Ground-state bootstrap of a loop of three Josephson junctions

Superconducting islands 1 and 2 and the ground, 0, are joined by the junctions 1–0 (area 0.5), 1–2 and 2–0 (area 0.5). A junction of the default area, 1, has capacitance C and Josephson energy 3, in units of e²/2C. A further capacitance 0.5C joins 1–2. H = 4nᵀc⁻¹n + V, where c is the capacitance matrix in units of C, nⱼ = −i ∂/∂φⱼ counts Cooper pairs, with no cut-off, and
  V = −1.5 cos φ₁ − 1.5 cos φ₂ − 3 cos(φ₁ − φ₂).
Bound the ground energy E₀ on both sides.

Bounds, including derived ones, are rounded outwards (lower ones down, upper ones up). Gaps and growth factors come from the printed numbers.

Here c = [2, −1.5; −1.5, 2], so the charging energy is (32n₁² + 48n₁n₂ + 32n₂²)/7. The ground state is invariant under (φ₁, φ₂) → (−φ₁, −φ₂) and (φ₁, φ₂) → (φ₂, φ₁). For an angle θ, write i[H, θ] = 2κm with [θ, m] = i, and V′ = i[m, V]. The stationarity of m sin tθ is the recursion 2κt⟨m cos tθ m⟩ = ⟨V′ sin tθ⟩ − ½κt³⟨cos tθ⟩. For instance, at t = 1:
  θ = φ₁: κ = 32/7, m = n₁ + 0.75n₂, V′ = 1.5 sin φ₁ + 1.125 sin φ₂ + 0.75 sin(φ₁ − φ₂)
    ⟨m cos θ m⟩ = (84 − 256⟨cos φ₁⟩ + 42⟨cos φ₂⟩ − 84⟨cos 2φ₁⟩ − 63⟨cos(φ₁ + φ₂)⟩ + 63⟨cos(φ₁ − φ₂)⟩ − 42⟨cos(2φ₁ − φ₂)⟩)/1024
  θ = φ₁ − φ₂: κ = 16/7, m = 0.5n₁ − 0.5n₂, V′ = 0.75 sin φ₁ − 0.75 sin φ₂ + 3 sin(φ₁ − φ₂)
    ⟨m cos θ m⟩ = (84 + 21⟨cos φ₁⟩ + 21⟨cos φ₂⟩ − 64⟨cos(φ₁ − φ₂)⟩ − 21⟨cos(2φ₁ − φ₂)⟩ − 21⟨cos(φ₁ − 2φ₂)⟩ − 84⟨cos(2φ₁ − 2φ₂)⟩)/256

For a real periodic F, H is the local energy ε = (H exp F)/exp F plus a positive form in the operators ∂ⱼ − ∂ⱼF. Take
  F = 0.24 cos φ₁ + 0.24 cos φ₂ + 0.68 cos(φ₁ − φ₂)
  ∂₁F = −0.24 sin φ₁ − 0.68 sin(φ₁ − φ₂)
  ∂₂F = −0.24 sin φ₂ + 0.68 sin(φ₁ − φ₂)
  ε = (−6928 − 5157 cos φ₁ − 5157 cos φ₂ + 1152 cos 2φ₁ + 1728 cos(φ₁ + φ₂) − 14378 cos(φ₁ − φ₂) + 1152 cos 2φ₂ + 1632 cos(2φ₁ − φ₂) + 1632 cos(φ₁ − 2φ₂) + 4624 cos(2φ₁ − 2φ₂))/8750
A sum of squares proves ε ≥ −2.63, so E₀ ≥ −2.63. With more harmonics,
  F = 0.31 cos φ₁ + 0.31 cos φ₂ − 0.02 cos(φ₁ + φ₂) + 0.87 cos(φ₁ − φ₂) − 0.03 cos(2φ₁ − φ₂) − 0.03 cos(φ₁ − 2φ₂) − 0.03 cos(2φ₁ − 2φ₂)
  ε = (−11549 − 2259 cos φ₁ − 2259 cos φ₂ + 1736 cos 2φ₁ + 74 cos(φ₁ + φ₂) − 9759 cos(φ₁ − φ₂) + 1736 cos 2φ₂ + 42 cos 3φ₁ − 434 cos(2φ₁ + φ₂) + 441 cos(2φ₁ − φ₂) − 434 cos(φ₁ + 2φ₂) + 441 cos(φ₁ − 2φ₂) + 42 cos 3φ₂ − 465 cos(3φ₁ − φ₂) + 28 cos(2φ₁ + 2φ₂) + 5541 cos(2φ₁ − 2φ₂) − 465 cos(φ₁ − 3φ₂) − 969 cos(3φ₁ − 2φ₂) − 969 cos(2φ₁ − 3φ₂) + 36 cos(4φ₁ − 2φ₂) − 1035 cos(3φ₁ − 3φ₂) + 36 cos(2φ₁ − 4φ₂) + 54 cos(4φ₁ − 3φ₂) + 54 cos(3φ₁ − 4φ₂) + 36 cos(4φ₁ − 4φ₂))/8750
Now ε ≥ −2.33, so E₀ ≥ −2.33.

At level L, an operator O combines products of up to L of V's exponentials, and of up to L − 1 with one nⱼ. Every state has ⟨O†O⟩ ≥ 0, and the ground state is stationary and has ⟨O†[H, O]⟩ ≥ 0 too. The least and greatest ⟨H⟩ that they allow bound E₀, by exactly checked semidefinite duals. The gap is from the lower bound to the best trial energy, relative to the energy gained from V, −E₀ ≈ 2.12.

L | operators | lower, from ⟨O†O⟩ alone | lower | upper | gap | seconds
1 | 9 | −2.65 | −2.44 | none | 0.15 | 0.1
2 | 33 | −2.171 | −2.1264 | −0.95 | 0.0018 | 0.3
3 | 75 | −2.1293 | −2.122598 | −1.67 | 5.2×10⁻⁶ | 2

Trial states give E₀ ≤ −0.94 (a product state) and E₀ ≤ −2.122587 (all |nⱼ| ≤ 15). The bootstrap's upper bound can't pass about −1.88, the ground energy with n shifted by (0, 0.5), whose commutators are the same. With constraints left out at level 2:

restriction | lower | distance from the best trial energy grows by
no exponential multiplies an nⱼ | −2.201 | ×21
⟨O†[H, O]⟩ ≥ 0 only at level 1, stationarity kept | −2.168 | ×12
no product of two exponentials | −2.195 | ×19
no new operator uses φ₁ or φ₂ | −2.29 | ×44
no new operator uses φ₁ − φ₂ | −2.192 | ×18

The constraints bound other means too. The last two columns are uncertified.

mean of | certified at level 2, with ⟨H⟩ ≤ the trial energy | an optimum of ⟨O†O⟩ ≥ 0 at level 1 | product state
cos φ₁ | [0.457, 0.490] | 0.54 | 0.50
cos(φ₁ − φ₂) | [0.697, 0.717] | 0.72 | 0.25
n₁² | [0.377, 0.408] | 0.31 | 0.14
n₁n₂ | [−0.330, −0.302] | −0.24 | 0 within 10⁻⁴

O = −0.1 sin φ₁ + 0.1 sin φ₂ − sin(φ₁ − φ₂) has zero mean, ⟨O[H, O]⟩ ≤ 1.639 and ⟨O²⟩ ≥ 0.414, so E₁ − E₀ ≤ 3.959 (diagonalization gives 3.482). With a flux phase of π/2 on junction 1–2 instead, level 2 and a trial state put E₀ in [−1.8189, −1.8163], higher by at least 0.303. With a flux phase of π on junction 1–2 instead, level 2 and a trial state put E₀ in [−1.4380, −1.4367], higher by at least 0.684. Second-order perturbation theory gives −2.461, which is provably too low. The harmonic approximation min V + ½Σω, with min V ≈ −6 and ω ≈ 4.14, 4.90, gives −1.48, which is provably too high.